Proving Temple's hypothesis for ¹Σ⁺, ³Σ⁺ and ³Π in Be₂H⁷⁺ (line with spacings R and 3R/2, R = 0.8 bohr)

Two electrons move in the continuum around fixed nuclei: H, Be(1) and Be(2) lie on a line in that order, with spacings R and 3R/2, where R = 0.8. In atomic units Ĥ = h₁ + h₂ + 1/r₁₂, with h = −∇²/2 − 1/r_H − 4/r_Be(1) − 4/r_Be(2). Energies omit the nuclear repulsion, 4/0.8 + 16/1.2 + 4/2 ≈ 20.333. The point group is C∞v, of whose rotations about the z axis only multiples of 45° are used to sort the states. In each of the sectors ¹Σ⁺ (totally symmetric), ³Σ⁺ and ³Π (transforming like x), the levels are E₀ ≤ E₁ ≤ …, with each multiplet counted once. How much repulsion must a bound on E₁ keep for Temple's inequality to bound E₀?

Bounds are rounded outwards (lower ones and ρ down, upper ones up). Gaps and widths come from the printed numbers, and the gaps are rounded up.

For a normalized ψ of K symmetrized correlated Gaussians, λ = ⟨Ĥ⟩ is an upper bound and r = (Ĥ − λ)ψ is the residual. If λ < ρ ≤ E₁, then (Ĥ − E₀)(Ĥ − ρ) ≥ 0, which gives Temple's E₀ ≥ λ − ‖r‖²/(ρ − λ). Even with half its kinetic energy, h is certified to stay above −23. So with T the electrons' kinetic energy and any s > 0, Ĥ + c ≥ (T + s)/2 for c = 46 + s/2. Dividing the product by Ĥ + c discounts the residual's short wavelengths, and gives the weighted bound E₀ ≥ λ − μ(ρ + c)/(ρ − λ) for a certified μ ≥ 2⟨r|(T + s)⁻¹|r⟩. Both norms are rounded up far enough to cover the rounding of λ.

The states of h below −2.06 are counted by the eigenvalues above 1 of its Birman–Schwinger kernel. Expanding that in 1950 Sturmians, with a bound on the rest, shows that eigenvalue number 28 is at most 0.974, so there are only 27: 9×σ + 5×π + 3×δ + φ. Gaussian orbitals |i⟩ approximate those, and 3×π + 5×σ + δ more, marked °, allow for correlation. Bounds on their residuals prove h ≥ Σ eᵢ|i⟩⟨i| − 2.06(1 − P), where P projects on all 40. These are the main ones used below, with their radius about the centre of charge, their mean inverse distance from each kind of centre (which shows where they sit) and their e:

orbital | √⟨r²⟩ | ⟨1/r_H⟩ | ⟨1/r_Be(1)⟩ | ⟨1/r_Be(2)⟩ | e
1σ | 0.630 | 1.09 | 3.41 | 1.35 | −12.751
2σ | 0.816 | 0.67 | 1.50 | 3.50 | −11.666
3σ | 1.10 | 1.47 | 1.33 | 1.07 | −5.935
1π | 1.05 | 0.74 | 1.14 | 0.97 | −5.927
4σ | 1.3 | 0.91 | 1.34 | 0.85 | −5.212
5σ | 1.7 | 0.53 | 0.67 | 1.13 | −4.448
2π | 1.4 | 0.73 | 0.91 | 0.96 | −4.406
6σ | 1.8 | 0.89 | 0.75 | 0.78 | −3.191
3π | 2.1 | 0.52 | 0.65 | 0.56 | −3.163
7σ | 2.3 | 0.73 | 0.65 | 0.50 | −2.896
6π° | 1.6 | 0.70 | 1.29 | 0.90 | −1.725
11σ° | 1.7 | 1.43 | 1.63 | 0.67 | −1.284

Without repulsion a configuration has its bare energy, the sum of its e. A state with an electron outside P is only known to lie above −12.751 − 2.06 = −14.811, a ceiling on every bound from these orbitals. Bazley's projection restores part of the repulsion: by Cauchy–Schwarz, 1/r₁₂ is at least the operator that is (Q r₁₂ Q)⁻¹ on a set Q of configurations and 0 elsewhere, so that replacement lowers every level. A bound is set either by an eigenvalue of the matrix inside Q or by something left outside. Q starts from the lowest two configurations. Each later step adds the lowest one outside if that holds the bound down, and otherwise the one that gains most at that step. The first few give a certificate: with their bare energies D on a diagonal and a rounded matrix M ≥ Q r₁₂ Q, completing squares in D + M⁻¹ − x leaves as many negative ones as there are eigenvalues below x. That is done with the exact M⁻¹ and shown rounded, without terms under 0.0005, and rounding M and x can leave it a little below the table's row for the same configurations. The conclusions use each table's last row, and not these short certificates. Each table also shows how far below λ the two bounds on E₀ fall with that ρ, rounded up.

¹Σ⁺ has 14·15/2 (σ⊗σ) + 8·9/2 (π⊗π) + 4·5/2 (δ⊗δ) + 1·2/2 (φ⊗φ) = 152 configurations. With K = 256 (43 s), λ = −23.961778, ‖r‖² = 1.62, s = 10, c = 51 and μ = 1.31×10⁻⁵.

added to Q | its bare energy | ρ set by | ρ | ρ − λ | Temple gap | weighted gap
nothing |  | 1σ 2σ | −24.417 | −0.455222 | no bound | no bound
(1σ)² | −12.751 − 12.751 = −25.502 | Q's matrix | −24.128 | −0.166222 | no bound | no bound
1σ 2σ | −12.751 − 11.666 = −24.417 | (2σ)² | −23.332 | 0.629778 | 2.58 | 0.000576
(2σ)² | −11.666 − 11.666 = −23.332 | Q's matrix | −22.928 | 1.033778 | 1.57 | 0.000356
1σ 4σ | −12.751 − 5.212 = −17.963 | Q's matrix | −22.889 | 1.072778 | 1.52 | 0.000344
2σ 4σ | −11.666 − 5.212 = −16.878 | Q's matrix | −22.866 | 1.095778 | 1.48 | 0.000337
1σ 5σ | −12.751 − 4.448 = −17.199 | Q's matrix | −22.846 | 1.115778 | 1.46 | 0.000331
all 152 |  | Q's matrix | −22.645 | 1.316778 | 1.24 | 0.000283

In this order it takes two configurations to lift ρ above λ. For the first three, with x = −22.931:

rows of M | rows of M⁻¹, to four decimals | diagonal of D + M⁻¹ − x
0.728  −0.236  0.212 | 1.5794  0.3514  −0.3155 | −0.9916
−0.236  0.830  −0.257 | 0.3514  1.4209  0.3751 | −0.0651
0.212  −0.257  0.775 | −0.3155  0.3751  1.5010 | 1.1000

The quadratic form is about 1.100(v₃ − 0.287v₁ + 0.341v₂)² − 1.082(v₁ − 0.424v₂)² + 0.0017v₂². Outside Q nothing is below 1σ 3σ at −18.686, so E₁ ≥ −22.931, against the table's −22.928.

³Σ⁺ has 14·13/2 (σ⊗σ) + 8·7/2 (π⊗π) + 4·3/2 (δ⊗δ) = 125 configurations. With K = 256 (46 s), λ = −23.5552679, ‖r‖² = 1.33, s = 10, c = 51 and μ = 4.34×10⁻⁶.

added to Q | its bare energy | ρ set by | ρ | ρ − λ | Temple gap | weighted gap
nothing |  | 1σ 3σ | −18.686 | 4.8692679 | 0.274 | 0.0000289
1σ 2σ | −12.751 − 11.666 = −24.417 | 1σ 3σ | −18.686 | 4.8692679 | 0.274 | 0.0000289
1σ 3σ | −12.751 − 5.935 = −18.686 | 1σ 4σ | −17.963 | 5.5922679 | 0.238 | 0.0000257
1σ 4σ | −12.751 − 5.212 = −17.963 | Q's matrix | −17.787 | 5.7682679 | 0.231 | 0.0000250
1σ 7σ | −12.751 − 2.896 = −15.647 | Q's matrix | −17.773 | 5.7822679 | 0.231 | 0.0000250
1σ 11σ° | −12.751 − 1.284 = −14.035 | Q's matrix | −17.758 | 5.7972679 | 0.230 | 0.0000249
1σ 6σ | −12.751 − 3.191 = −15.942 | Q's matrix | −17.751 | 5.8042679 | 0.230 | 0.0000249
all 125 |  | Q's matrix | −17.682 | 5.8732679 | 0.227 | 0.0000247

Dropping the repulsion already gives ρ > λ. For the first three, with x = −17.787:

rows of M | rows of M⁻¹, to four decimals | diagonal of D + M⁻¹ − x
1.255  −0.025  −0.054 | 0.7987  0.0200  0.0340 | −5.8313
−0.025  1.111  −0.067 | 0.0200  0.9034  0.0471 | 0.0044
−0.054  −0.067  1.308 | 0.0340  0.0471  0.7683 | 0.5923

The quadratic form is about −5.831(v₁ − 0.003v₂ − 0.006v₃)² + 0.593(v₃ + 0.080v₂)² + 0.0007v₂². Outside Q nothing is below 2σ 3σ at −17.601, so E₁ ≥ −17.787.

³Π has 14·8 (σ⊗π) + 8·4 (π⊗δ) + 4·1 (δ⊗φ) = 148 configurations. With K = 256 (64 s), λ = −17.72097, ‖r‖² = 2.23, s = 10, c = 51 and μ = 0.000114. This ψ also reaches ³Φ, which Bazley's bound puts above −14.811.

added to Q | its bare energy | ρ set by | ρ | ρ − λ | Temple gap | weighted gap
nothing |  | 2σ 1π | −17.593 | 0.12797 | 17.5 | 0.02977
1σ 1π | −12.751 − 5.927 = −18.678 | 2σ 1π | −17.593 | 0.12797 | 17.5 | 0.02977
2σ 1π | −11.666 − 5.927 = −17.593 | 1σ 2π | −17.157 | 0.56397 | 3.96 | 0.00685
1σ 2π | −12.751 − 4.406 = −17.157 | Q's matrix | −16.802 | 0.91897 | 2.43 | 0.00425
2σ 3π | −11.666 − 3.163 = −14.829 | Q's matrix | −16.786 | 0.93497 | 2.39 | 0.00418
2σ 6π° | −11.666 − 1.725 = −13.391 | Q's matrix | −16.773 | 0.94797 | 2.36 | 0.00412
3σ 2π | −5.935 − 4.406 = −10.341 | Q's matrix | −16.767 | 0.95397 | 2.34 | 0.00410
all 148 |  | Q's matrix | −16.733 | 0.98797 | 2.26 | 0.00396

Dropping the repulsion already gives ρ > λ. For the first three, with x = −16.804:

rows of M | rows of M⁻¹, to four decimals | diagonal of D + M⁻¹ − x
1.179  −0.049  −0.114 | 0.8571  0.0428  0.0740 | −1.0169
−0.049  1.250  −0.156 | 0.0428  0.8133  0.0934 | 0.0243
−0.114  −0.156  1.411 | 0.0740  0.0934  0.7250 | 0.3720

The quadratic form is about −1.017(v₁ − 0.042v₂ − 0.073v₃)² + 0.377(v₃ + 0.256v₂)² + 0.0015v₂². Outside Q nothing is below 2σ 2π at −16.072, so E₁ ≥ −16.804, against the table's −16.802.

Below, E₀ is enclosed by λ and the smallest gap. Separate Ritz calculations bound E₁ from above. The width of E₀'s enclosure is given relative to the ionization energy (the ion's ground energy, from a separate trial function, less this level's upper bound: −12.748 + 23.961 = 11.213 for ¹Σ⁺, −12.748 + 23.555 = 10.807 for ³Σ⁺, −12.748 + 17.720 = 4.972 for ³Π).

sector | leading configurations of E₀ → E₁ (uncertified) | E₀ | width | E₁ | E₁ − E₀
¹Σ⁺ | (1σ)² (73%) → 1σ 2σ (70%) | [−23.962061, −23.961778] | 0.0025% | [−22.645, −22.461] | [1.316, 1.502]
³Σ⁺ | 1σ 2σ (over 99%) → 1σ 3σ (96%) | [−23.5552926, −23.5552679] | 0.00023% | [−17.682, −17.658] | [5.873, 5.898]
³Π | 1σ 1π (98%) → 2σ 1π (90%) | [−17.72493, −17.72097] | 0.080% | [−16.733, −16.720] | [0.987, 1.005]

The second Ritz value of ψ's Gaussians, −17.574 in ³Σ⁺ and −16.708 in ³Π, is above E₁ and would be a false ρ. The lowest triplet is ³Σ⁺, as the same methods give ³Π ≥ −17.72493, ³Δ ≥ −15.628 and at least −14.811 in every other sector.